Bounds from concavity in the t–J–V model on a chain with triangles, four-rings and six sites per cell at n = 2/3

Spin-½ electrons move on an infinite one-dimensional lattice with sites A, B, C, D, E and F in each cell, and the operators c are projected so that no site is doubly occupied. Each cell's bonds, with the far end's cell offset in brackets, are of four types:
  α: A–D, A–F, D–E, E–F
  β: B–C
  γ: B–F, C–D, B–D(1), C–F(1)
  δ: D–F
Coordination numbers are 2 for A and E, 3 for B and C, and 5 for D and F.

  H = Σ_bonds [−t T_ij + V n_i n_j + J(S_i·S_j − (1/4) n_i n_j)],

with T_ij = Σ_σ (c†_iσ c_jσ + h.c.), n_i = n_i↑ + n_i↓ and S_i the spin at i. Here t = −1, V = 2 and J = 0.2. There are n = 2/3 electrons per site, or 4 per cell, and e is the ground-state energy per site. What do energy bounds at other values of J prove about w = ⟨∂H/∂J⟩ per site, in any ground state at J = 0.2?

Bounds on e and w are rounded outwards (lower ones down, upper ones up). Gaps come from the printed numbers.

Here w = (2/3)⟨S_i·S_j on α bonds⟩ − (1/6)⟨n_i n_j on α bonds⟩ + (1/6)⟨S_i·S_j on β bonds⟩ − (1/24)⟨n_i n_j on β bonds⟩ + (2/3)⟨S_i·S_j on γ bonds⟩ − (1/6)⟨n_i n_j on γ bonds⟩ + (1/6)⟨S_i·S_j on δ bonds⟩ − (1/24)⟨n_i n_j on δ bonds⟩, averaged over equivalent terms. The ground state at J = 0.2 is a trial state at any other J, so e(J) ≤ e(0.2) + (J − 0.2)w. A lower bound at a larger J therefore limits w from below, and one at a smaller J from above.

Lower bounds come from Anderson's argument. In a symmetry-averaged state equivalent terms have equal means, so one cell of H − μ Σ n_i has the same mean as any cluster operator h with the same total coefficient for each type of term. That mean is at least the lowest level of h over all particle numbers. The equivalent sites are A ~ E, B ~ C and D ~ F. The coefficients are optimized on the sites A0 B0 C0 D0 F0, and then on B0 C0 D0 F0 A1 B1 C1 D1 E1 F1, there with T_ij and S_i·S_j allowed on further pairs, in 6 s a point. Sites are named by position, so B1 is site B of cell 1. Upper bounds are from matrix-product states of bond dimension up to 56. The gap between the two is given relative to the energy that the upper bound gains over uncorrelated sites, filled at random.

At J = 0.2, with sites numbered from 1 as listed, the coefficients on five sites, at μ = 8.46, round to
  h = 4(T_14 + T_15)/2 + T_23 + 4(T_25 + T_34)/2 + T_45 + 0.8(S_1·S_4 + S_1·S_5)/2 + 0.2 S_2·S_3 + 0.8(S_2·S_5 + S_3·S_4)/2 + 0.2 S_4·S_5 + 7.8(n_1 n_4 + n_1 n_5)/2 + 1.95 n_2 n_3 + 7.8(n_2 n_5 + n_3 n_4)/2 + 1.95 n_4 n_5 − 16.92 n_1 − 16.92(n_2 + n_3)/2 − 16.92(n_4 + n_5)/2.
With 0, 1, 2, … electrons the lowest levels are about 0.00, −17.73, −27.97, −34.958, −34.955, −32.01. The proved minimum gives e ≥ [−34.9584 + 8.46 × 4]/6 = −0.1864.

At J = 0.4, the coefficients on five sites, at μ = 8.13, round to
  h = 4(T_14 + T_15)/2 + T_23 + 4(T_25 + T_34)/2 + T_45 + 1.6(S_1·S_4 + S_1·S_5)/2 + 0.4 S_2·S_3 + 1.6(S_2·S_5 + S_3·S_4)/2 + 0.4 S_4·S_5 + 7.6(n_1 n_4 + n_1 n_5)/2 + 1.9 n_2 n_3 + 7.6(n_2 n_5 + n_3 n_4)/2 + 1.9 n_4 n_5 − 16.26 n_1 − 16.26(n_2 + n_3)/2 − 16.26(n_4 + n_5)/2.
The levels are about 0.00, −17.10, −27.00, −33.831, −33.835, −31.27. The proved minimum gives e ≥ [−33.8348 + 8.13 × 4]/6 ≥ −0.2192. A separate certificate, not shown, has less rounded coefficients, and its own minimum over all particle numbers gives −0.2187.

The table's other lower bounds, including all those on 10 sites, come from separate certificates that are not shown. Unless stated otherwise, what follows uses the better lower bound in each row.
J | lower bound, 5 sites | lower bound, 10 sites | upper bound | uncorrelated sites | gap
0 | −0.1567 | 0.0762 | – | – | –
0.05 | −0.1637 | 0.0679 | – | – | –
0.1 | −0.1710 | 0.0594 | 0.0701 | 1.4630 | 0.77%
0.15 | −0.1787 | 0.0508 | – | – | –
0.2 | −0.1864 | 0.0421 | 0.0520 | 1.4444 | 0.71%
0.3 | −0.2023 | 0.0244 | – | – | –
0.4 | −0.2187 | 0.0064 | 0.0155 | 1.4074 | 0.65%
0.6 | −0.2529 | −0.0301 | – | – | –
0.8 | −0.2891 | −0.0675 | – | – | –

The chords from J = 0.2 are:
  to 0: w ≤ (0.0520 − 0.0762)/0.2 ≤ −0.121
  to 0.05: w ≤ (0.0520 − 0.0679)/0.15 ≤ −0.106
  to 0.1: w ≤ (0.0520 − 0.0594)/0.1 ≤ −0.074
  to 0.15: w ≤ (0.0520 − 0.0508)/0.05 ≤ 0.024
  to 0.3: w ≥ (0.0244 − 0.0520)/0.1 ≥ −0.276
  to 0.4: w ≥ (0.0064 − 0.0520)/0.2 ≥ −0.228
  to 0.6: w ≥ (−0.0301 − 0.0520)/0.4 ≥ −0.206
  to 0.8: w ≥ (−0.0675 − 0.0520)/0.6 ≥ −0.200
So −0.200 ≤ w ≤ −0.121, from J = 0.8 and 0. The trial state has −0.181 (uncertified). With five sites the range is −0.569 to 1.044. The short chord to 0.3 is not the best, and over so small a step the gap 0.0099 amounts to 0.099 in w.

At J = 0.1 the best chords go to 0.8 and 0: w ≥ (−0.0675 − 0.0701)/0.7 ≥ −0.197 and w ≤ (0.0701 − 0.0762)/0.1 ≤ −0.061, against −0.180 in the trial state.
At J = 0.4 the best chords go to 0.8 and 0: w ≥ (−0.0675 − 0.0155)/0.4 ≥ −0.208 and w ≤ (0.0155 − 0.0762)/0.4 ≤ −0.151, against −0.184 in the trial state.
These two ranges overlap, so they do not prove that w changes at all. Concavity also fills in the table: e(0.25) is at least the average of 0.0421 and 0.0244, so at least 0.0332, and at most 0.0520 + 0.05 × (−0.121) ≤ 0.0460.